Weighted cluster bounds for the extended Hubbard model on a chain with triangles, four-rings and five sites per cell at n = 3/2

Spin-½ electrons move on an infinite one-dimensional lattice with sites A, B, C, D and E in each cell. Each cell's bonds, with the far end's cell offset in brackets, are of three types:
  α: A–B, A–C, A–D, A–E
  β: B–C, D–E
  γ: B–E(1), C–D(1)
Coordination numbers are 4 for A, and 3 for B, C, D and E.

  H = Σ_bonds [−t T_ij + V n_i n_j] + Σ_sites U d_i,

with T_ij = Σ_σ (c†_iσ c_jσ + h.c.), n_i = n_i↑ + n_i↓ and d_i = n_i↑ n_i↓. Here t = 1, V = 1 and U = 4. There are n = 3/2 electrons per site, or 15/2 per cell, and e is the ground-state energy per site. How well do clusters of 2 to 8 sites bound e from below?

Bounds are rounded outwards (lower ones down, upper ones up), and levels are rounded down unless marked “about”; a tiny safety margin can shift even round values. Unless stated otherwise, gaps and percentages come from the printed numbers.

Single bonds. Sharing each site's terms equally among its bonds writes H − μ Σ n_i, with μ = 11, as a sum of two-site operators h.
  α, 4 per cell (1 = A, 2 = B): h = −T_12 + n_1 n_2 + d_1 + (4/3) d_2 − 2.75 n_1 − (11/3) n_2. With N = 0 to 4 electrons the lowest levels are 0, −77/24 − (1/24)√697 ≥ −4.3084, −7.4611, −7.5 and −6.5.
  β, 2 per cell (1 = B, 2 = C): h = −T_12 + n_1 n_2 + (4/3)(d_1 + d_2) − (11/3)(n_1 + n_2). The levels are 0, −14/3, −37/6 − (1/6)√145 ≥ −8.1736, −26/3 and −8.
  γ, 2 per cell (1 = B, 2 = E): the same h as β.
A cell has ⟨Σ n_i⟩ = 7.5, so e ≥ [4 × (−7.5) + 2 × (−8.6667) + 2 × (−8.6667) + 11 × 7.5]/5 ≥ 3.5666.

Upper bounds come from trial states. Uncorrelated sites, filled at random so as to minimize just the on-site terms, have energy 5.6. A Hartree–Fock state in a doubled cell (local spins up to 0.37, a net spin of 0.12 per site, densities that differ by up to 0.41 on equivalent sites) gives e ≤ 4.6133. Matrix-product states of bond dimension 16, 40 and 100 give e ≤ 4.5800, 4.5772 and 4.5764. A gap is the distance from a lower bound to 4.5764, relative to the energy 5.6 − 4.5764 = 1.0236 gained over the uncorrelated sites.

Anderson's clusters. Averaging a ground state over the lattice's symmetries keeps its energy and gives equivalent terms equal means. The equivalent sites are B ~ C ~ D ~ E. So if a cluster operator h has the same total coefficient, for each type of term, as one cell of H − μ Σ n_i, then 5e − 7.5μ = ⟨h⟩, which is at least the lowest level λ of h over all sectors of particle number and Sᶻ. Each bound has its own best μ, and a cluster's means refer to a mixture of the lowest states of h with the right density. Several clusters (I, II, …) may share h, and then their λ add. In equal sharing, each of them counts once for every symmetric copy that it has per cell. The table gives the lower bound on e when each total is shared equally, and when the shares are optimized. Sites are named by position, so B1 is site B of cell 1.
row | sites | shape | bonds | largest sector | equal weights | optimized | gap | seconds
(a) | A0 B0 C0; B0 C0 D1 | triangle; path | 2α 1β; 1β 1γ | 9 | 3.5635 | 4.3596 | 21% | 0.1
(b) | A0 B0 C0 D1 | triangle, one dangling site | 2α 1β 1γ | 36 | 3.8614 | 4.4404 | 13% | <0.1
(c) | A0 B0 C0 D1 E1 | triangle, 4-ring | 2α 2β 2γ | 100 | 4.1098 | 4.4701 | 10% | 0.1
(d) | A0 B0 C0 A1 D1 E1 | two triangles, 4-ring | 4α 2β 2γ | 400 | 4.5224 | 4.5224 | 5.3% | 0.1
(e) | A0 B0 C0 D0 E0 D1 E1 | two triangles, 4-ring | 4α 3β 2γ | 1225 | 4.2546 | 4.5051 | 7.0% | 1
(f) | A0 B0 C0 D0 A1 D1 E1 | two triangles, 4-ring, one dangling site | 5α 2β 2γ | 1225 | 4.1282 | 4.5264 | 4.9% | 1
(g) | A0 B0 C0 D0 E0 A1 D1 E1 | three triangles, 4-ring | 6α 3β 2γ | 4900 | 4.0583 | 4.5472 | 2.9% | 4
With equal weights (e), (f) and (g) each lose to some smaller cluster. Optimized, (f) with 7 sites beats every equal-weight row.

Number the sites as listed, from 1. Row (a) has bonds α 12 13, β 23 in I and β 12, γ 23 in II. Its optimized weights, at μ = 11, round to
  h on I = −4(T_12 + T_13)/2 − 2 T_23 + 4 d_1 + 4.03(d_2 + d_3)/2 + 4(n_1 n_2 + n_1 n_3)/2 + 2 n_2 n_3 − 11 n_1 − 20.03(n_2 + n_3)/2.
  h on II = −2 T_23 + 5.99 d_1 + 2.99 d_2 + 2.99 d_3 + 2 n_2 n_3 − 5.99 n_1 − 8.99 n_2 − 8.99 n_3.
With 0, 1, 2, … electrons the lowest levels are about 0.00, −14.38, −26.49, −30.72, −32.732, −32.732, −30.03 on I; 0.00, −10.99, −19.52, −25.51, −27.970, −27.970, −27.970 on II. The proved minima give e ≥ [−32.7316 − 27.9701 + 11 × 7.5]/5 ≥ 4.3596.

Row (b) has bonds α 12 13, β 23, γ 34. Its optimized weights, at μ = 9.93, round to
  h = −1.92 T_12 − 2.08 T_13 − 2 T_23 − 2 T_34 + 4 d_1 + 2.39 d_2 + 12.23 d_3 + 1.38 d_4 − 0.63 n_1 n_2 + 4.63 n_1 n_3 + 2 n_2 n_3 + 2 n_3 n_4 − 9.93 n_1 − 6.45 n_2 − 27.56 n_3 − 5.71 n_4.
The levels are about 0.00, −28.20, −45.18, −48.62, −51.48, −52.282, −52.272, −51.84, −47.30. The proved minimum gives e ≥ [−52.2821 + 9.93 × 7.5]/5 ≥ 4.4385. A separate certificate, not shown, has less rounded coefficients, and its own minimum over all particle numbers gives 4.4404.

Row (c) has bonds α 12 13, β 23 45, γ 25 34. Its optimized weights, at μ = 10.07, round to
  h = −4(T_12 + T_13)/2 − 2.07 T_23 + 0.07 T_45 − 2(T_25 + T_34)/2 + 4 d_1 + 13(d_2 + d_3)/2 + 3(d_4 + d_5)/2 + 4(n_1 n_2 + n_1 n_3)/2 + 1.63 n_2 n_3 + 0.37 n_4 n_5 + 2(n_2 n_5 + n_3 n_4)/2 − 10.07 n_1 − 31.56(n_2 + n_3)/2 − 8.72(n_4 + n_5)/2.
The levels are about 0.00, −18.83, −34.46, −42.69, −47.79, −50.40, −52.34, −53.179, −53.170, −52.15, −48.70. The proved minimum gives e ≥ [−53.1787 + 10.07 × 7.5]/5 ≥ 4.4692. A separate certificate with less rounded coefficients gives 4.4701.

Row (g) has bonds α 12 13 14 15 67 68, β 23 45 78, γ 28 37. In its certificate, at μ = 9.86, h is the sum over rows of the coefficient times the average of the operators.
operators | equal share | mean at equal shares (uncertified) | optimized coefficient, rounded
T_ij on α bonds, total −4:
  T_12, T_13 | 1/3 | 0.86 | −1.86
  T_14, T_15 | 1/3 | 0.62 | −0.86
  T_67, T_68 | 1/3 | 0.17 | −1.28
T_ij on β bonds, total −2:
  T_23 | 1/3 | 0.38 | −0.93
  T_45 | 1/3 | −0.13 | −0.41
  T_78 | 1/3 | 1.04 | −0.66
d_i on A, total 4:
  d_1 | 1/2 | 0.04 | 3.27
  d_6 | 1/2 | 0.90 | 0.73
d_i on B, C, D and E, total 16:
  d_2, d_3 | 1/3 | 0.56 | 9.25
  d_4, d_5 | 1/3 | 0.94 | 0.64
  d_7, d_8 | 1/3 | 0.34 | 6.11
n_i n_j on α bonds, total 4:
  n_1 n_2, n_1 n_3 | 1/3 | 0.61 | 2.46
  n_1 n_4, n_1 n_5 | 1/3 | 0.85 | 0.79
  n_6 n_7, n_6 n_8 | 1/3 | 2.41 | 0.75
n_i n_j on β bonds, total 2:
  n_2 n_3 | 1/3 | 2.30 | 1.25
  n_4 n_5 | 1/3 | 3.74 | −0.16
  n_7 n_8 | 1/3 | 1.51 | 0.91
n_i on A, total −9.86:
  n_1 | 1/2 | 0.46 | −7.9
  n_6 | 1/2 | 1.90 | −1.96
n_i on B, C, D and E, total −39.44:
  n_2, n_3 | 1/3 | 1.53 | −22.16
  n_4, n_5 | 1/3 | 1.94 | −1.74
  n_7, n_8 | 1/3 | 1.27 | −15.54
The terms that leave no choice add −2(T_28 + T_37)/2 + 2(n_2 n_8 + n_3 n_7)/2.
The levels are about 0.00, −12.62, −23.30, −30.74, −37.21, −42.48, −46.59, −48.89, −50.30, −50.85, −51.15, −51.211, −51.216, −51.191, −50.61, −49.22, −46.60. The proved minimum gives e ≥ [−51.2159 + 9.86 × 7.5]/5 ≥ 4.5468. A separate certificate with less rounded coefficients gives 4.5472. Equal weights let ⟨n_4 n_5⟩ exceed ⟨n_7 n_8⟩ by 2.23, and the optimum brings both to about 2.53.

Reweighting (g) gains 0.4889, or 94% of its gap at equal weights. By the unrounded bounds of separate runs, reweighting only n_i gives 93% of that gain, only n_i n_j gives 91%, only d_i gives 77% and only T_ij gives 29%. Reweighting all but n_i gives 93%, all but n_i n_j gives 98%, all but d_i gives 97% and all but T_ij gives over 99%.

The gap 0.0292 of (g) splits among the terms of H by the difference of their uncertified means:
term | coefficient per site | mean in the bound | in the best trial state | part of the gap
T_ij on α bonds | −0.8 | 0.6651 | 0.6438 | 0.017
T_ij on β bonds | −0.4 | 0.2083 | 0.2211 | −0.005
T_ij on γ bonds | −0.4 | 0.7029 | 0.6718 | 0.012
d_i on A | 0.8 | 0.2065 | 0.1885 | −0.014
d_i on B, C, D and E | 3.2 | 0.6099 | 0.6169 | 0.022
n_i n_j on α bonds | 0.8 | 1.6642 | 1.6393 | −0.020
n_i n_j on β bonds | 0.4 | 2.5320 | 2.5519 | 0.008
n_i n_j on γ bonds | 0.4 | 2.4568 | 2.4789 | 0.009

Result: 4.5472 ≤ e ≤ 4.5764, a gap of 2.9%. The lower bound comes from the separate certificate for row (g). The best mean-field energy found, 4.6133, is too high by 0.0369 to 0.0661.